Raising a lower bound with T1 and T2 operators, a few at a time: 7 electrons in 6 orbitals of Ni(CO)₂⁺

Ni(CO)₂⁺, bent to 120°. It lies in the yz plane. We keep 7 electrons in 6 localized ROHF/def2-SVP orbitals of the doublet, and freeze the other 48. Filled in the mean field: 1 = sp(C4), 2 = dxy(Ni), 3 = d(Ni). Half filled: 4 = dyz(Ni). Empty: 5 = outer hybrid(Ni), 6 = outer dxy(Ni). Outer orbitals lie beyond the valence shells.

Let a_p and b_p remove an up and a down electron from orbital p, and E_pq = a_p†a_q + b_p†b_q. Then H = Σ h_pq E_pq + ½ Σ (pq|rs) (E_pq E_rs − δ_qr E_ps) is defined by these rounded integrals, with h_pq = h_qp and (pq|rs) = (qp|rs) = (rs|pq). Any others are set to zero. That can drop small repulsion integrals. With that and the rounding, this H is only a model of the active space. Energies are in millihartree.
h11 = −3482, h22 = −4989, h33 = −4984, h44 = −4867, h55 = −2540, h66 = −2529, h13 = 106, h14 = −309, h15 = 12, h26 = 894, h34 = 9, h35 = 862, h45 = −20
(11|11) = 654, (11|22) = 384, (11|33) = 374, (11|44) = 381, (11|55) = 326, (11|66) = 364, (22|22) = 913, (22|33) = 881, (22|44) = 847, (22|55) = 595, (22|66) = 645, (33|33) = 941, (33|44) = 848, (33|55) = 627, (33|66) = 628, (44|44) = 917, (44|55) = 579, (44|66) = 607, (55|55) = 504, (55|66) = 482, (66|66) = 524
(12|12) = 8, (13|13) = 4, (14|14) = 14, (15|15) = 6, (16|16) = 13, (23|23) = 23, (24|24) = 34, (25|25) = 9, (26|26) = 140, (34|34) = 39, (35|35) = 130, (36|36) = 10, (45|45) = 15, (46|46) = 14, (56|56) = 13
(11|13) = −25, (11|14) = −7, (11|15) = −19, (11|26) = −10, (11|34) = −5, (11|35) = −17, (11|45) = 10, (22|13) = −7, (22|14) = 63, (22|15) = 2, (22|26) = −229, (22|35) = −206, (33|13) = −5, (33|14) = 64, (33|15) = 5, (33|26) = −219, (33|35) = −223, (44|13) = −11, (44|14) = 71, (44|15) = −3, (44|26) = −211, (44|35) = −202, (55|14) = 33, (55|15) = 5, (55|26) = −95, (55|35) = −88, (66|13) = −4, (66|14) = 34, (66|15) = 2, (66|26) = −105, (66|35) = −101
(12|16) = 8, (12|23) = 2, (12|24) = 3, (12|36) = 2, (12|46) = −3, (12|56) = 3, (13|15) = 4, (13|26) = 3, (13|34) = 5, (13|35) = 4, (13|45) = −3, (14|15) = 2, (14|26) = −24, (14|34) = −4, (14|35) = −22, (14|45) = −2, (15|34) = −2, (15|35) = 2, (16|23) = 3, (16|24) = −2, (16|25) = 2, (16|36) = 3, (16|46) = −2, (16|56) = 4, (23|25) = −7, (23|36) = −6, (23|56) = 12, (24|46) = −12, (25|36) = 9, (26|35) = 117, (34|45) = −13

E₀ is the lowest energy of this finite-basis H for 7 electrons with total spin 1/2. ⟨H⟩ is linear in the moments γ_pq = ⟨E_pq⟩ and Γ(pq|rs) = ⟨E_pq E_rs⟩ − δ_qr γ_ps, the spin-free one- and two-electron reduced density matrices (RDMs). As H is real, we can take the state to be real, with γ_pq = γ_qp and Γ(pq|rs) = Γ(rs|pq) = Γ(qp|sr). Minimizing ⟨H⟩ over all values of the moments that meet a chosen set of necessary conditions is a semidefinite program, and gives a lower bound (the variational 2-RDM method, or bootstrap).

Our operators are the excitations E_pq, the triplet excitations M_pq = √6 b_p†a_q, the singlet pairs S_pq = b_q a_p + b_p a_q, the triplet pairs T_pq = √6 a_q a_p, the hole pairs S† and T†, and c_p = √2 a_p and c†. The square roots only clear fractions. Averaging a state over all directions of its spin leaves γ and Γ unchanged, so we always do so, for trial states too. Then γ and Γ determine the averages of our operators' products, through ⟨a_p†a_q⟩ = γ_pq/2, ⟨a_p†b_r†b_s a_q⟩ = [2Γ(pq|rs) + Γ(ps|rq)]/6 and ⟨a_p†a_r†a_s a_q⟩ = [Γ(pq|rs) − Γ(ps|rq)]/6, and the same with a and b exchanged.

The N-representability conditions that we impose are:
- Sum rules, two for the number of electrons and one for the total spin: Σ γ_pp = 7, Σ_r Γ(pq|rr) = 6γ_pq and Σ Γ(pq|qp) = −12.
- The square O†O has ⟨O†O⟩ ≥ 0 for every real combination O of the operators in a chosen basis, so that their moment matrix ⟨A†B⟩ is positive semidefinite. It has a block for each type of operator, and the constant 1 counts as type E. Complete blocks give the P (S, T), Q (S†, T†) and G (E, M) conditions.

For a cubic operator O, the three-body terms cancel in the anticommutator {O†, O} = O†O + OO†, which we take as its square. So ⟨{O†, O}⟩ ≥ 0 is one more condition on the same moments (Erdahl). Cubic operators in the basis get blocks of their own, with entries ⟨{A†, B}⟩. The blocks Ec and Ma hold the products E_pq c_r (spin 1/2) and M_pq a_r (spin 3/2), and if complete they give the T2 condition. Sc and Ta hold S_pq c_r (spin 1/2) and T_pq a_r (spin 3/2), and give T1. Not all are independent, as S_pq c_r + S_qr c_p + S_rp c_q = 0.

This H is small enough to diagonalize, so we do that first. To make a trial state, we take the main kets of the exact lowest state, and optimize and round their amplitudes. This trial state, which we don't normalize, gives an upper bound. In its kets, pq creates the singlet pair a_p†b_q† + a_q†b_p†, pp creates a_p†b_p†, and a lone p creates a_p†.
ψ = 1000|11 22 33 4⟩ − 50|11 22 44 3⟩ − 45|11 22 55 4⟩ − 42|11 33 66 4⟩ − 33|11 26 35 4⟩ − 13|22 33 44 1⟩ − 12|11 22 45 3⟩ − 10|11 33 46 2⟩ − 10|22 35 44 1⟩ − 10|26 33 44 1⟩ + 5|11 26 55 4⟩ + 5|11 35 66 4⟩ − 4|11 22 66 4⟩ + 4|11 23 56 4⟩ − 4|11 33 55 4⟩ + 3|11 22 35 4⟩ + 3|11 55 66 4⟩ − 3|22 33 66 4⟩ + 2|11 22 33 5⟩ + 2|11 26 44 5⟩ + 2|11 44 66 3⟩ + 2|13 22 55 4⟩ + 2|14 22 33 5⟩ − 2|22 33 55 4⟩ − |11 26 34 5⟩ + |12 33 56 4⟩ + |13 22 66 4⟩ + |26 44 55 1⟩ + |35 44 66 1⟩
Its energy is U ≈ −18747.011, and its correlation energy, counted from its first ket, is 29. The orbitals hold 2.00, 1.99, 1.99, 1.00, 0.01 and 0.01 electrons. By the gap we mean U minus the lower bound, and by a gain or loss a rise or fall of the lower bound. We also use E₀ to judge our progress and decide when to stop.

We start with every linear and quadratic operator in the basis. The bound is then −18748.547.

At each step we look for single operators or small groups that would rule out the current minimizer, and shortlist them, mainly by cheap estimates that use ψ. We try each candidate by solving again, and keep the one that raises the bound most per operator. Those that we show or work through are picked afterwards: the winner, and a sample that favours large gains and violations. Choices are made before rounding, and ties or very near ties are broken arbitrarily. Gains, losses and computed bounds follow from the rounded gaps, so a very small gain or loss shows as zero. Moments, matrix entries, weights and other diagnostics are each rounded from unrounded values, so they can disagree in the last digits, or show as zero when small. Numbers are computed in floating point unless they are called proved. Proved bounds are rounded outwards, and the windows between them come from the printed numbers, as do percentages. By the minimizer we mean the optimal moments, taken near their analytic centre if they aren't unique.

The dual solution is a certificate: it writes ⟨H⟩ as the bound plus nonnegative terms, such as weighted squares. A term's slack is its value in ψ, so the slacks add up to the gap and show where the bound, or ψ, falls short. In a tight certificate, an operator's square can therefore have a large weight only if the operator nearly annihilates ψ. A certificate's split into squares isn't unique, so squares that we quote in different places can come from different splits. If a square averages to −v at the minimizer, forcing it up to zero should raise the bound by about kv²/2, where k is its stiffness. A new operator often gains more than that, since it allows other squares too. One extra solve gives the stiffness of every square: 1/k = gᵀ(∇²Φ)⁻¹g, where g is the gradient of that average with respect to the independent moments, and Φ = −μ Σ log det is the interior-point solver's barrier, summed over the blocks and scalar inequalities, at the central path's point with μ = gap/200.

Step 1. The gap is 1.536. We try 14 candidates, and show 8.
Slack in each block or other part of the certificate, leaving out any that rounds to zero: E 0.27, M 0.47, S 0.03, S† 0.35, T 0.40, T† 0.02.
Terms with most slack, taking at most one from each block: the square of M35 + 0.97 M26 + 0.14 M14 − 0.13 M66 + … with weight 103 has 0.37; the square of T26 + 0.91 T35 + 0.04 T15 + … with weight 214 has 0.16.
add | lowest eigenvector of the enlarged matrix | eigenvalue −v | eigenvector's square in ψ | k | kv²/2 | gain
M62a5, M63a6 | 0.8 M63a6 + 0.6 M62a5 | −0.0022 | 0.00080 | 9900 | 0.024 | 0.065
S22c4, S24c6, S46c2, S66c4 | 0.7 S24c6 − 0.7 S46c2 − 0.022 S22c4 + 0.022 S66c4 | −0.011 | 0.0016 | 3100 | 0.19 | 0.146
S24c5, S34c6, S45c2, S46c3, S56c4 | 0.6 S24c5 + 0.5 S34c6 − 0.5 S46c3 − 0.4 S45c2 + … | −0.0072 | 0.0021 | 9900 | 0.26 | 0.384
S24c6, S46c2 | 0.8 S24c6 − 0.6 S46c2 | −0.0063 | 0.0012 | 2500 | 0.050 | 0.053
S24c6, S46c2, S66c4 | 0.8 S24c6 − 0.6 S46c2 + 0.024 S66c4 | −0.0086 | 0.0014 | 3000 | 0.11 | 0.106
S33c4, S34c5, S45c3, S55c4 | 0.8 S34c5 − 0.6 S45c3 − 0.03 S33c4 + 0.03 S55c4 | −0.0094 | 0.0032 | 3600 | 0.16 | 0.143
T12a5, T13a6 | 0.7 T13a6 + 0.7 T12a5 | −0.0013 | 0.00071 | 62000 | 0.052 | 0.143
T12a6 | T12a6 | −0.0015 | 0.00049 | 22000 | 0.025 | 0.052
We keep S24c5, S34c6, S45c2, S46c3 and S56c4.

Step 2. The gap is 1.152. We try 29 candidates, and show 9.
Terms with most slack: the square of S24c5 + 0.95 S34c6 − 0.77 S46c3 − 0.68 S45c2 + … with weight 39 has 0.20; the square of M26 + 0.99 M35 + 0.18 M13 − 0.14 M55 + … with weight 78 has 0.19.
(a) The minimizer has Γ(22|22) = 1.978 (1.986 in ψ). For A = S22c6,
⟨{A†, A}⟩ = 8 − 8γ22 − 4γ66 + 4Γ(22|22) + 4Γ(22|66) = −0.0011
So O = A has ⟨{O†, O}⟩ = −0.0011, against 0.00034 in ψ.
Adding S22c6 would give the enlarged matrix the lowest eigenvalue −0.0011, whose eigenvector's square has stiffness 24000, which suggests a gain of 0.015. It gains 0.017.
(b) The minimizer has Γ(66|66) = 0.0045 (0.0037 in ψ) and Γ(24|46) = 0.021 (0.012 in ψ; coefficient −24 in ⟨H⟩, counting every term with this moment). For A = M62a6 and B = M44a6,
⟨{A†, A}⟩ = 3γ66 − Γ(22|66) − 2Γ(26|62) − 3Γ(66|66) = −0.0006
⟨{A†, B}⟩ = −2Γ(24|46) − Γ(26|44) = −0.051, ⟨{B†, B}⟩ = 3γ44 − 3Γ(44|44) − Γ(44|66) − 2Γ(46|64) = 2.96
So O = A + 0.02B has ⟨{O†, O}⟩ = −0.0015, against 0.00075 in ψ.
Adding M44a6 and M62a6 would give eigenvalue −0.0015 and stiffness 31000, so we expect 0.035. They gain 0.067, and separately they gain 0.000 and 0.006.
(c) The minimizer has γ44 = 1.013 (1.003 in ψ). For A = S34c6, B = S45c2, C = S23c4 and D = S56c4,
⟨{A†, A}⟩ = 4 − 2γ33 − 2γ44 − 2γ66 + 2Γ(33|44) + Γ(33|66) + 2Γ(34|43) + Γ(44|66) = 0.01328
⟨{A†, B}⟩ = Γ(26|53) = 0.01321, ⟨{B†, B}⟩ = 4 − 2γ22 − 2γ44 − 2γ55 + Γ(22|44) + Γ(22|55) + 2Γ(44|55) + 2Γ(45|54) = 0.01728
⟨{A†, C}⟩ = γ26 − Γ(23|36) + Γ(24|46) − Γ(26|33) = 0.020, ⟨{B†, C}⟩ = γ35 − Γ(22|35) − Γ(23|52) − Γ(34|45) − Γ(35|44) = −0.057, ⟨{C†, C}⟩ = 4 − 2γ22 − 2γ33 − 2γ44 + 2Γ(22|33) + Γ(22|44) + 2Γ(23|32) + Γ(33|44) = 1.99
⟨{A†, D}⟩ = γ35 − Γ(34|45) − Γ(35|44) − Γ(35|66) − Γ(36|65) = −0.040, ⟨{B†, D}⟩ = γ26 + Γ(24|46) − Γ(25|56) − Γ(26|55) = 0.031, ⟨{C†, D}⟩ = 2Γ(25|36) + 2Γ(26|35) = −0.16, ⟨{D†, D}⟩ = 4 − 2γ44 − 2γ55 − 2γ66 + Γ(44|55) + Γ(44|66) + 2Γ(55|66) + 2Γ(56|65) = 1.97
So O = A − 0.9B − 0.03C + 0.03D has ⟨{O†, O}⟩ = −0.0010, against 0.0022 in ψ.
Adding S23c4 would give eigenvalue −0.0022 and stiffness 100000, so we expect 0.24. It gains 0.207.
Gains from other candidates: S14c2 → 0.011; S16c5 → 0.007; S24c3 → 0.004; S33c5 → 0.079; S44c2 → 0.007; T24a6 → 0.090.
We keep S23c4, which takes three electrons from dxy(Ni), d(Ni) and dyz(Ni).

Step 3. The gap is 0.945. We try 31 candidates, and show 7.
The off-diagonal moments that lower the minimizer's energy most, relative to ψ, are Γ(26|33) = 0.0194 (0.0175 in ψ; coefficient −438 in ⟨H⟩), Γ(35|35) = −0.095 (−0.089 in ψ; coefficient 130 in ⟨H⟩) and Γ(34|45) = 0.035 (0.011 in ψ; coefficient −26 in ⟨H⟩).
The minimizer has γ44 = 1.012 (1.003 in ψ). For A = S34c6, B = S45c2, C = S56c4 and D = S46c5,
⟨{A†, A}⟩ = 4 − 2γ33 − 2γ44 − 2γ66 + 2Γ(33|44) + Γ(33|66) + 2Γ(34|43) + Γ(44|66) = 0.01287
⟨{A†, B}⟩ = Γ(26|53) = 0.01320, ⟨{B†, B}⟩ = 4 − 2γ22 − 2γ44 − 2γ55 + Γ(22|44) + Γ(22|55) + 2Γ(44|55) + 2Γ(45|54) = 0.01741
⟨{A†, C}⟩ = γ35 − Γ(34|45) − Γ(35|44) − Γ(35|66) − Γ(36|65) = −0.0345, ⟨{B†, C}⟩ = γ26 + Γ(24|46) − Γ(25|56) − Γ(26|55) = 0.0188, ⟨{C†, C}⟩ = 4 − 2γ44 − 2γ55 − 2γ66 + Γ(44|55) + Γ(44|66) + 2Γ(55|66) + 2Γ(56|65) = 1.97
⟨{A†, D}⟩ = γ35 − Γ(34|45) − Γ(35|44) + Γ(36|65) = −0.0345, ⟨{B†, D}⟩ = γ26 − Γ(24|46) + Γ(25|56) − Γ(26|44) = −0.0080, ⟨{C†, D}⟩ = −2 + γ44 + γ55 + γ66 − Γ(44|66) + Γ(45|54) − Γ(46|64) − Γ(55|66) − Γ(56|65) = −0.984, ⟨{D†, D}⟩ = 4 − 2γ44 − 2γ55 − 2γ66 + Γ(44|55) + 2Γ(44|66) + 2Γ(46|64) + Γ(55|66) = 1.97
So O = A − 0.8B + 0.04C + 0.036D has ⟨{O†, O}⟩ = −0.00022, against 0.0028 in ψ.
Adding S46c5 would give eigenvalue −0.00086 and stiffness 40000, so we expect 0.015. It gains 0.021.
Other candidates:
add | eigenvector | −v | in ψ | k | kv²/2 | gain
M62a6 | M62a6 | −0.0010 | 0.00079 | 31000 | 0.016 | 0.023
S14c2 | 0.6 S34c6 + 0.5 S24c5 − 0.5 S45c2 + 0.01 S14c2 + … | −0.00018 | 0.0011 | 360000 | 0.006 | 0.013
S23c5, S33c6 | 0.9 S23c5 + 0.4 S33c6 + 0.04 S45c2 + 0.03 S46c3 + … | −0.0017 | 0.00010 | 100000 | 0.14 | 0.087
S33c5 | S33c5 | −0.0031 | 0.00038 | 14000 | 0.067 | 0.066
S45c6 | 0.8 S34c6 − 0.6 S45c2 + 0.2 S24c5 − 0.03 S45c6 + … | −0.00086 | 0.0017 | 40000 | 0.015 | 0.021
T24a6 | T24a6 | −0.0028 | 0.00023 | 14000 | 0.055 | 0.081
We keep T24a6, which takes three electrons from dxy(Ni), dyz(Ni) and outer dxy(Ni).

Step 4. The gap is 0.864. We try 31 candidates, and show 8.
Slack by part: E 0.23, M 0.11, S 0.06, S† 0.11, T 0.21, T† 0.02, Sc 0.11, Ta 0.01.
(a) The minimizer has γ44 = 1.011 (1.003 in ψ). For A = T34a5,
⟨{A†, A}⟩ = 6 − 3γ33 − 3γ44 − 3γ55 + Γ(33|44) + Γ(33|55) − Γ(34|43) − Γ(35|53) + Γ(44|55) − Γ(45|54) = −0.0026
So O = A has ⟨{O†, O}⟩ = −0.0026, against 0.00023 in ψ.
Adding T34a5 would give eigenvalue −0.0026 and stiffness 36000, so we expect 0.12. It gains 0.169.
(b) For A = S12c6 and B = S16c2,
⟨{A†, A}⟩ = 4 − 2γ11 − 2γ22 − 2γ66 + 2Γ(11|22) + Γ(11|66) + 2Γ(12|21) + Γ(22|66) = 0.0027
⟨{A†, B}⟩ = −2 + γ11 + γ22 + γ66 − Γ(11|22) − Γ(11|66) − Γ(12|21) − Γ(16|61) + Γ(26|62) = 0.0062, ⟨{B†, B}⟩ = 4 − 2γ11 − 2γ22 − 2γ66 + Γ(11|22) + 2Γ(11|66) + 2Γ(16|61) + Γ(22|66) = 0.0029
So O = A − B has ⟨{O†, O}⟩ = −0.0068, against 0.0010 in ψ.
Adding S12c6 and S16c2 would give eigenvalue −0.0034 and stiffness 19000, so we expect 0.11. They gain 0.113, though neither helps alone.
(c) The minimizer has Γ(66|66) = 0.0045 (0.0037 in ψ). For A = M62a6,
⟨{A†, A}⟩ = 3γ66 − Γ(22|66) − 2Γ(26|62) − 3Γ(66|66) = −0.00053
So O = A has ⟨{O†, O}⟩ = −0.00053, against 0.00079 in ψ.
Adding M62a6 would give eigenvalue −0.00053 and stiffness 28000, so we expect 0.004. It gains 0.004.
Gains from other candidates: S13c6 → 0.006; S15c2 → 0.008; S23c5 and S33c6 → 0.069; S33c5 → 0.019; T12a6 → 0.074.
We keep T34a5, which takes three electrons from d(Ni), dyz(Ni) and outer hybrid(Ni). Since T34a5 takes an electron from the nearly empty outer hybrid(Ni), and its adjoint puts an electron into the nearly full d(Ni), both nearly annihilate ψ, and its square averages to only 0.0002 there. The new certificate has T34a5 in the square of T34a5 + 0.86 T24a6, with weight 137.

Step 5. The gap is 0.695. We try 29 candidates, and show 10.
Terms with most slack: the square of E26 + 0.97 E35 − 0.36 E33 + 1.64 + … with weight 417 has 0.12; the square of S24c5 − 0.9 S46c3 + 0.83 S34c6 − 0.72 S45c2 + … with weight 78 has 0.10.
(a) The minimizer has Γ(11|66) = 0.0160 (0.0175 in ψ). For A = T12a6,
⟨{A†, A}⟩ = 6 − 3γ11 − 3γ22 − 3γ66 + Γ(11|22) + Γ(11|66) − Γ(12|21) − Γ(16|61) + Γ(22|66) − Γ(26|62) = −0.00065
So O = A has ⟨{O†, O}⟩ = −0.00065, against 0.00049 in ψ.
Adding T12a6 would give eigenvalue −0.00070 and stiffness 22000, so we expect 0.005. It gains 0.040.
(b) The minimizer has Γ(66|66) = 0.0048 (0.0037 in ψ). For A = M62a6,
⟨{A†, A}⟩ = 3γ66 − Γ(22|66) − 2Γ(26|62) − 3Γ(66|66) = −0.0011
So O = A has ⟨{O†, O}⟩ = −0.0011, against 0.00079 in ψ.
Adding M62a6 would give eigenvalue −0.0011 and stiffness 40000, so we expect 0.024. It gains 0.035.
(c) For A = S33c5,
⟨{A†, A}⟩ = 8 − 8γ33 − 4γ55 + 4Γ(33|33) + 4Γ(33|55) = −0.0009
So O = A has ⟨{O†, O}⟩ = −0.00090, against 0.00038 in ψ.
Adding S33c5 would give eigenvalue −0.00090 and stiffness 25000, so we expect 0.010. It gains 0.008.
Gains from other candidates: S12c6 and S16c2 → 0.022; S15c2 → 0.002; S16c5 → 0.005; S22c6 → 0.002; S34c2 → 0.020; S44c2 → 0.003; T13a5 → 0.009.
We keep T12a6, which takes three electrons from sp(C4), dxy(Ni) and outer dxy(Ni). Since T12a6 takes an electron from the nearly empty outer dxy(Ni), and its adjoint puts an electron into the nearly full sp(C4), both nearly annihilate ψ, and its square averages to only 0.0005 there. The new certificate has T12a6 in the square of T12a6 − 0.08 T24a6 − 0.06 T34a5, with weight 94, and its cross terms with T12a6 supply 15 of the coefficient 68 of Γ(14|66) in ⟨H⟩.

Step 6. The gap is 0.655. We try 30 candidates, and show 11.
(a) The minimizer has Γ(66|66) = 0.0046 (0.0037 in ψ). For A = M62a6,
⟨{A†, A}⟩ = 3γ66 − Γ(22|66) − 2Γ(26|62) − 3Γ(66|66) = −0.00052
So O = A has ⟨{O†, O}⟩ = −0.00052, against 0.00079 in ψ.
Adding M62a6 would give eigenvalue −0.00052 and stiffness 52000, so we expect 0.007. It gains 0.008.
(b) For A = S33c5,
⟨{A†, A}⟩ = 8 − 8γ33 − 4γ55 + 4Γ(33|33) + 4Γ(33|55) = −0.0007
So O = A has ⟨{O†, O}⟩ = −0.00070, against 0.00038 in ψ.
Adding S33c5 would give eigenvalue −0.00074 and stiffness 18000, so we expect 0.005. It gains 0.003.
(c) The minimizer has γ14 = 0.0140 (0.0131 in ψ; coefficient −618 in ⟨H⟩). For A = T13a5 and B = T34a5,
⟨{A†, A}⟩ = 6 − 3γ11 − 3γ33 − 3γ55 + Γ(11|33) + Γ(11|55) − Γ(13|31) − Γ(15|51) + Γ(33|55) − Γ(35|53) = −0.0001
⟨{A†, B}⟩ = 3γ14 + Γ(13|34) − Γ(14|33) − Γ(14|55) + Γ(15|54) = 0.0013, ⟨{B†, B}⟩ = 6 − 3γ33 − 3γ44 − 3γ55 + Γ(33|44) + Γ(33|55) − Γ(34|43) − Γ(35|53) + Γ(44|55) − Γ(45|54) = 0.0000
So O = A − B has ⟨{O†, O}⟩ = −0.0027, against 0.00091 in ψ.
Adding T13a5 would give eigenvalue −0.0013 and stiffness 17000, so we expect 0.014. It gains 0.026.
Gains from other candidates: M62a5 and M63a6 → 0.009; S12c3, S12c5 and S16c5 → 0.029; S16c3 → 0.001; S16c5 → 0.003; S24c3 → 0.012; S44c2 → 0.002; S66c2 → 0.001; T25a6 → 0.001.
We keep T13a5, which takes three electrons from sp(C4), d(Ni) and outer hybrid(Ni).

Step 7. The gap is 0.629. We try 45 candidates, and show 7.
The minimizer has Γ(22|55) = 0.0157 (0.0141 in ψ). For A = M52a6 and B = M62a5,
⟨{A†, A}⟩ = 3γ55 − 2Γ(22|55) + Γ(22|66) − Γ(25|52) − Γ(26|62) − 2Γ(55|66) − Γ(56|65) = 0.00014
⟨{A†, B}⟩ = −3Γ(56|56) = −0.0036, ⟨{B†, B}⟩ = 3γ66 + Γ(22|55) − 2Γ(22|66) − Γ(25|52) − Γ(26|62) − 2Γ(55|66) − Γ(56|65) = 0.030
So O = A + 0.1B has ⟨{O†, O}⟩ = −0.00028, against 0.00037 in ψ.
Adding M52a6 and M62a5 would give eigenvalue −0.00028 and stiffness 63000, so we expect 0.002. They gain 0.002, though neither helps alone.
Other candidates:
add | eigenvector | −v | in ψ | k | kv²/2 | gain
M62a6 | M62a6 | −0.00058 | 0.00079 | 50000 | 0.008 | 0.007
S12c6, S16c2 | 0.7 S16c2 − 0.7 S12c6 | −0.00087 | 0.00052 | 25000 | 0.009 | 0.006
S24c3 | 0.6 S34c6 − 0.5 S45c2 + 0.5 S24c5 − 0.013 S24c3 + … | −0.00020 | 0.00044 | 160000 | 0.003 | 0.009
T12a3, T15a6, T35a6 | T15a6 − 0.2 T35a6 − 0.03 T12a3 | −0.00045 | 0.00094 | 15000 | 0.002 | 0.001
T12a3, T15a6, T45a6 | T15a6 − 0.03 T12a3 + 0.013 T45a6 | −0.00050 | 0.0010 | 15000 | 0.002 | 0.002
T14a5 | T34a5 + 0.2 T24a6 + 0.2 T13a5 + 0.06 T14a5 + … | −0.000057 | 0.00017 | 1000000 | 0.002 | 0.005
We keep S24c3, which takes three electrons from dxy(Ni), d(Ni) and dyz(Ni). The new certificate has S24c3 in the square of S24c5 − 0.9 S46c3 + 0.85 S34c6 − 0.005 S24c3 + …, with weight 72.

Step 8. The gap is 0.620. We try 48 candidates, and show 5.
Gains from some candidates: M62a6 → 0.007; S12c6, S16c2 and S24c6 → 0.004; S22c5 and S23c6 → 0.013; S22c6 → 0.006; S36c1 → 0.002.
A larger group can help where its members can't. So when progress is slow, we may also add many of a block's operators at once, and repeatedly drop those that the certificate needs least. Of the groups along the way that are small enough for one step (never over 14) and keep over 15% of the gain that the pruning starts with, we take the one that gains most per operator. Blocks that are hardly violated or lack fewer than four operators are left out. A dash means that the operators added gain too little to be worth pruning, or that pruning left no such group. In blocks Ec, Ma and Sc the pruning starts from only 64 of the missing operators.
block | lowest eigenvalue if complete | missing operators | gain from all | group left by pruning | its gain | per operator
Ec | −0.0040 | 216 | 0.213 | E11c3, E11c5, E22c3, E22c5, E26c5, E33c3, E35c5, E44c3, E44c5, E53c3, E53c5, E55c3, E55c5, E62c5 | 0.015 | 0.0011
Ma | −0.0016 | 90 | 0.134 | M44a6, M62a6 | 0.032 | 0.016
Sc | −0.0024 | 83 | 0.271 | S12c6, S16c2, S22c1, S22c4, S24c6, S46c2, S66c1, S66c4 | 0.063 | 0.0079
Ta | −0.0012 | 16 | 0.031 | T12a3, T13a6, T15a6, T23a6, T34a6, T45a6 | 0.021 | 0.0035
We keep M44a6 and M62a6.

Step 9. The gap is 0.588. We try 44 candidates, and show 5.
Gains from some candidates: M14a6 → 0.009; S33c5 → 0.010; S36c1 → 0.002; T12a3, T15a6 and T45a6 → 0.003; T25a6 → 0.002.
We again add many operators at once and prune them. In blocks Ec, Ma and Sc the pruning starts from only 64 of the missing operators.
block | lowest eigenvalue if complete | missing operators | gain from all | group left by pruning | its gain | per operator
Ec | −0.0040 | 216 | 0.193 | – | – | –
Ma | −0.0016 | 88 | 0.102 | M12a5, M13a6, M21a5, M24a5, M31a6, M51a2, M52a5, M61a3, M63a5 | 0.036 | 0.0040
Sc | −0.0026 | 83 | 0.239 | S22c4, S22c6, S23c5, S24c6, S33c4, S33c6, S34c5, S45c3, S46c2, S55c4, S66c4 | 0.129 | 0.012
Ta | −0.0014 | 16 | 0.035 | T12a3, T12a5, T15a6, T34a6, T45a6 | 0.021 | 0.0042
We keep S22c4, S22c6, S23c5, S24c6, S33c4, S33c6, S34c5, S45c3, S46c2, S55c4 and S66c4.

Step 10. The gap is 0.459. We try 49 candidates, and show 8.
Terms with most slack: the square of E26 + 0.9 E35 − 0.33 E33 + 1.57 + … with weight 453 has 0.12; the square of M35 + 0.89 M26 + 0.23 M13 − 0.13 M55 + … with weight 77 has 0.039.
(a) The minimizer has Γ(66|66) = 0.00397 (0.00367 in ψ). For A = M62a6, B = M52a5 and C = M44a6,
⟨{A†, A}⟩ = 3γ66 − Γ(22|66) − 2Γ(26|62) − 3Γ(66|66) = 0.00033
⟨{A†, B}⟩ = −Γ(55|66) − 2Γ(56|65) = −0.0022, ⟨{B†, B}⟩ = 3γ55 − Γ(22|55) − 2Γ(25|52) − 3Γ(55|55) = 0.018
⟨{A†, C}⟩ = −2Γ(24|46) − Γ(26|44) = −0.031, ⟨{B†, C}⟩ = 0, ⟨{C†, C}⟩ = 3γ44 − 3Γ(44|44) − Γ(44|66) − 2Γ(46|64) = 2.98
So O = A + 0.1B + 0.01C has ⟨{O†, O}⟩ = −0.00025, against 0.00030 in ψ.
Adding M52a5 would give eigenvalue −0.00025 and stiffness 490000, so we expect 0.015. It gains 0.014.
(b) The minimizer has Γ(11|66) = 0.0165 (0.0175 in ψ) and Γ(11|55) = 0.0184 (0.0189 in ψ). For A = S15c6 and B = S13c2,
⟨{A†, A}⟩ = 4 − 2γ11 − 2γ55 − 2γ66 + 2Γ(11|55) + Γ(11|66) + 2Γ(15|51) + Γ(55|66) = 0.00410
⟨{A†, B}⟩ = Γ(26|35) = −0.138, ⟨{B†, B}⟩ = 4 − 2γ11 − 2γ22 − 2γ33 + Γ(11|22) + 2Γ(11|33) + 2Γ(13|31) + Γ(22|33) = 3.96
So O = A + 0.03B has ⟨{O†, O}⟩ = −0.00062, against 0.0011 in ψ.
Adding S13c2 and S15c6 would give eigenvalue −0.0012 and stiffness 15000, so we expect 0.011. They gain 0.012, and separately they gain 0.001 and 0.002.
(c) The minimizer has γ13 = −0.0013 (−0.0009 in ψ; coefficient 212 in ⟨H⟩). For A = T12a6 and B = T23a6,
⟨{A†, A}⟩ = 6 − 3γ11 − 3γ22 − 3γ66 + Γ(11|22) + Γ(11|66) − Γ(12|21) − Γ(16|61) + Γ(22|66) − Γ(26|62) = 0
⟨{A†, B}⟩ = 3γ13 + Γ(12|23) − Γ(13|22) − Γ(13|66) + Γ(16|63) = −0.00070, ⟨{B†, B}⟩ = 6 − 3γ22 − 3γ33 − 3γ66 + Γ(22|33) + Γ(22|66) − Γ(23|32) − Γ(26|62) + Γ(33|66) − Γ(36|63) = 0.0007
So O = A + 0.6B has ⟨{O†, O}⟩ = −0.00059, against 0.00070 in ψ.
Adding T23a6 would give eigenvalue −0.00052 and stiffness 23000, so we expect 0.003. It gains 0.004.
Gains from other candidates: M13a6 → 0.003; M53a6 → 0.013; S22c1 and S66c1 → 0.011; S33c1, S55c1 and S66c1 → 0.011; T14a5 → 0.004.
We keep M52a5, which takes two electrons from dxy(Ni) and outer hybrid(Ni) and puts one into outer hybrid(Ni). The new certificate has M52a5 in the square of M62a6 + 0.1 M52a5 + …, with weight 61.

Step 11. The gap is 0.445. We try 47 candidates, and show 12.
(a) The minimizer has Γ(66|66) = 0.00396 (0.00367 in ψ) and Γ(16|24) = 0.002 (−0.010 in ψ; coefficient −4 in ⟨H⟩). For A = M62a6, B = M52a5, C = M14a6 and D = M44a6,
⟨{A†, A}⟩ = 3γ66 − Γ(22|66) − 2Γ(26|62) − 3Γ(66|66) = 0.00052
⟨{A†, B}⟩ = −Γ(55|66) − 2Γ(56|65) = −0.00184, ⟨{B†, B}⟩ = 3γ55 − Γ(22|55) − 2Γ(25|52) − 3Γ(55|55) = 0.018
⟨{A†, C}⟩ = −Γ(14|26) − 2Γ(16|24) = −0.0244, ⟨{B†, C}⟩ = 0, ⟨{C†, C}⟩ = 3γ11 − 2Γ(11|44) − 2Γ(11|66) − Γ(14|41) − Γ(16|61) + Γ(44|66) − Γ(46|64) = 2.97
⟨{A†, D}⟩ = −2Γ(24|46) − Γ(26|44) = −0.0313, ⟨{B†, D}⟩ = 0, ⟨{C†, D}⟩ = 3γ14 − 3Γ(14|44) − 2Γ(14|66) − Γ(16|64) = 0.00, ⟨{D†, D}⟩ = 3γ44 − 3Γ(44|44) − Γ(44|66) − 2Γ(46|64) = 2.98
So O = A + 0.1B + 0.01C + 0.01D has ⟨{O†, O}⟩ = −0.00019, against 0.00060 in ψ.
Adding M14a6 would give eigenvalue −0.00020 and stiffness 220000, so we expect 0.004. It gains 0.007.
(b) The minimizer has γ13 = −0.0013 (−0.0009 in ψ; coefficient 212 in ⟨H⟩). For A = T12a6 and B = T23a6,
⟨{A†, A}⟩ = 6 − 3γ11 − 3γ22 − 3γ66 + Γ(11|22) + Γ(11|66) − Γ(12|21) − Γ(16|61) + Γ(22|66) − Γ(26|62) = 0.00022
⟨{A†, B}⟩ = 3γ13 + Γ(12|23) − Γ(13|22) − Γ(13|66) + Γ(16|63) = −0.00073, ⟨{B†, B}⟩ = 6 − 3γ22 − 3γ33 − 3γ66 + Γ(22|33) + Γ(22|66) − Γ(23|32) − Γ(26|62) + Γ(33|66) − Γ(36|63) = 0.0009
So O = A + 0.6B has ⟨{O†, O}⟩ = −0.00033, against 0.00070 in ψ.
Adding T23a6 would give eigenvalue −0.00035 and stiffness 22000, so we expect 0.001. It gains 0.001.
(c) The minimizer has Γ(11|55) = 0.0183 (0.0189 in ψ) and Γ(11|66) = 0.0166 (0.0175 in ψ). For A = S15c6 and B = S13c2,
⟨{A†, A}⟩ = 4 − 2γ11 − 2γ55 − 2γ66 + 2Γ(11|55) + Γ(11|66) + 2Γ(15|51) + Γ(55|66) = 0.00410
⟨{A†, B}⟩ = Γ(26|35) = −0.139, ⟨{B†, B}⟩ = 4 − 2γ11 − 2γ22 − 2γ33 + Γ(11|22) + 2Γ(11|33) + 2Γ(13|31) + Γ(22|33) = 3.96
So O = A + 0.04B has ⟨{O†, O}⟩ = −0.00068, against 0.0011 in ψ.
Adding S13c2 and S15c6 would give eigenvalue −0.0012 and stiffness 16000, so we expect 0.012. They gain 0.013, and separately they gain 0.000 and 0.001.
Gains from other candidates: M11a6 → 0.001; S14c2 → 0.002; S15c6 → 0.001; S22c1 → 0.007; S22c1 and S66c1 → 0.011; S23c1 → 0.003; S25c6 → 0.001; S44c3 → 0.001; T13a4 → 0.002.
We keep M14a6, which takes two electrons from dyz(Ni) and outer dxy(Ni) and puts one into sp(C4).

Step 12. The gap is 0.438. We try 51 candidates, and show 11.
Slack by part: E 0.189, M 0.036, S 0.046, S† 0.057, T 0.002, T† 0.009, Ma 0.023, Sc 0.067, Ta 0.009.
(a) The minimizer has Γ(11|55) = 0.0182 (0.0189 in ψ) and Γ(11|66) = 0.0167 (0.0175 in ψ). For A = S15c6, B = S15c2 and C = S13c2,
⟨{A†, A}⟩ = 4 − 2γ11 − 2γ55 − 2γ66 + 2Γ(11|55) + Γ(11|66) + 2Γ(15|51) + Γ(55|66) = 0.0042
⟨{A†, B}⟩ = −2γ26 + Γ(11|26) + Γ(26|55) = −0.0027, ⟨{B†, B}⟩ = 4 − 2γ11 − 2γ22 − 2γ55 + Γ(11|22) + 2Γ(11|55) + 2Γ(15|51) + Γ(22|55) = 0.01
⟨{A†, C}⟩ = Γ(26|35) = −0.139, ⟨{B†, C}⟩ = −2γ35 + 2Γ(11|35) + 2Γ(13|51) + Γ(22|35) = 0.03, ⟨{C†, C}⟩ = 4 − 2γ11 − 2γ22 − 2γ33 + Γ(11|22) + 2Γ(11|33) + 2Γ(13|31) + Γ(22|33) = 3.96
So O = A + 0.1B + 0.03C has ⟨{O†, O}⟩ = −0.00084, against 0.00083 in ψ.
Adding S13c2, S15c2 and S15c6 would give eigenvalue −0.0010 and stiffness 25000, so we expect 0.013. They gain 0.020, and separately they gain 0.001, 0.000 and 0.001.
(b) The minimizer has Γ(11|55) = 0.0182 (0.0189 in ψ) and Γ(11|66) = 0.0167 (0.0175 in ψ). For A = S15c6 and B = S13c2,
⟨{A†, A}⟩ = 4 − 2γ11 − 2γ55 − 2γ66 + 2Γ(11|55) + Γ(11|66) + 2Γ(15|51) + Γ(55|66) = 0.00418
⟨{A†, B}⟩ = Γ(26|35) = −0.139, ⟨{B†, B}⟩ = 4 − 2γ11 − 2γ22 − 2γ33 + Γ(11|22) + 2Γ(11|33) + 2Γ(13|31) + Γ(22|33) = 3.96
So O = A + 0.03B has ⟨{O†, O}⟩ = −0.00060, against 0.0011 in ψ.
Adding S13c2 and S15c6 would give eigenvalue −0.00089 and stiffness 21000, so we expect 0.008. They gain 0.012, and separately they gain 0.001 and 0.001.
Gains from other candidates: M12a3 → 0.002; M13a6 and M22a6 → 0.002; S13c4 → 0.003; S14c3 → 0.005; S15c6 → 0.001; S22c1 and S66c1 → 0.006; S56c1 → 0.002; T12a3, T15a6 and T45a6 → 0.000; T14a5 → 0.003.
We keep S13c2, S15c2 and S15c6. To see why S15c6 and S13c2 go together, note that S15c6|11 26 35 4⟩ = S13c2|11 22 33 4⟩. These kets have amplitudes −33 and 1000 in ψ, so they cancel in S15c6 + 0.033 S13c2. Its square averages to 0.0010 in ψ, against 0.0057 for S15c6 alone. The new certificate has S13c2 in the square of S15c6 + 0.37 S34c6 + 0.26 S46c3 − 0.23 S45c2 − 0.22 S24c5 + 0.03 S13c2 + …, with weight 43, and its cross terms with S13c2 supply −0.66 of the coefficient −4 of Γ(15|34) in ⟨H⟩.

At steps 6 and 10 we also tried adding many operators at once and pruning them, but got no better small group. With 29 operators added, the bound is −18747.429 and the gap is 0.418. We stop here, after trying two more steps and undoing them, because they gain little per operator. The first one's best candidate, S45c6, would gain only 0.005. Adding many operators at once and pruning them gives no better small group.

To judge what completing one block would gain, we can add up kv²/2 over the negative eigenvectors that it would have at the last minimizer:
block | lowest eigenvalue | Σ kv²/2 | gain
Ec | −0.0020 | 0.091 | 0.161
Ma | −0.00066 | 0.015 | 0.026
Sc | −0.0019 | 0.030 | 0.069
Ta | −0.00081 | 0.003 | 0.007
Completing every cubic block would leave a gap of 0.226.

To see which of the first 11 choices still matter, we take each out of the final basis in turn:
operators | gain when added | loss if removed now
S24c5, S34c6, S45c2, S46c3, S56c4 | 0.384 | 0.032
S23c4 | 0.207 | 0.013
T24a6 | 0.081 | 0.158
T34a5 | 0.169 | 0.139
T12a6 | 0.040 | 0.028
T13a5 | 0.026 | 0.022
S24c3 | 0.009 | 0.002
M44a6, M62a6 | 0.032 | 0.037
S22c4, S22c6, S23c5, S24c6, S33c4, S33c6, S34c5, S45c3, S46c2, S55c4, S66c4 | 0.129 | 0.140
M52a5 | 0.014 | 0.016
M14a6 | 0.007 | 0.004

A cheaper search takes the candidate with the highest score per operator at each step, without trying the others. Let −v be the lowest eigenvalue that the candidate's block would have at the minimizer, and s the average in ψ of that eigenvector's square. To offset the factors √6, we divide the violations in blocks Ma and Ta by 1.5 before comparing them. From the same start, each score picks up to 13 operators, and stops sooner if it finds no candidate that fits. These are its picks, and the gap after each:
By the violation v: S24c6 and S46c2 → 1.483; S34c5 and S45c3 → 1.394; S55c4 → 1.254; S66c4 → 1.124; S33c5 → 1.053; S13c5 and S15c3 → 1.008; S12c6 and S16c2 → 0.922; S33c4 → 0.818; S22c4 → 0.697.
By the relative violation v/(v + s): S33c5 → 1.534; S36c2 → 1.530; T12a6 → 1.474; T24a6 → 1.459; T13a5 → 1.336; T34a5 → 1.305; T25a6 → 1.299; S22c5 → 1.297; S23c6 → 1.274; S22c6 → 1.273; S25c3 → 1.271; T23a6 → 1.266; S11c6 → 1.265.
By their product v²/(v + s): S24c6 and S46c2 → 1.483; S34c5, S45c3 and S55c4 → 1.254; S33c5 → 1.206; S22c4 and S66c4 → 0.976; S12c6 and S16c2 → 0.912; S13c5 and S15c3 → 0.821; S33c4 → 0.697.
By the estimate kv²/2, capped at gap × v/(v + s): S33c4, S34c5, S45c3 and S55c4 → 1.393; S24c6, S46c2 and S66c4 → 0.991; S22c4 → 0.903; T24a5 and T34a6 → 0.698; S33c5 → 0.674; S22c5 and S23c6 → 0.594.
The search above, which also tried larger groups, and added many operators at once and pruned them, left 0.588 after 13 operators.

The sum-of-squares certificate for the conditions that we chose, rounded to rational numbers and verified in exact arithmetic, proves E₀ ≥ −18747.430. These are some of its main squares:
weight | operator | slack
668 | E26 + 0.3 E35 − 0.2 E33 + 0.97 + … | 0.086
61 | S23c5 + 0.51 S33c6 − 0.5 S22c6 + 0.03 S46c3 + … | 0.009
60 | S24c6 − 0.91 S46c2 + 0.32 S34c5 − 0.28 S45c3 + … | 0.016
54 | S34c5 − 0.9 S45c3 + … | 0.023
43 | S15c6 + 0.35 S34c6 + 0.27 S46c3 − 0.24 S24c5 + … | 0.020
13 | S34c6 − 0.92 S45c2 + 0.89 S24c5 − 0.81 S46c3 + … | 0.016

With the trial state, we have proved −18747.430 ≤ E₀ ≤ −18747.011, a window of 0.419, or 1.4% of ψ's correlation energy. Our earlier diagonalization gave E₀ ≈ −18747.051, so the lower bound is off by 0.379 and the upper by 0.040.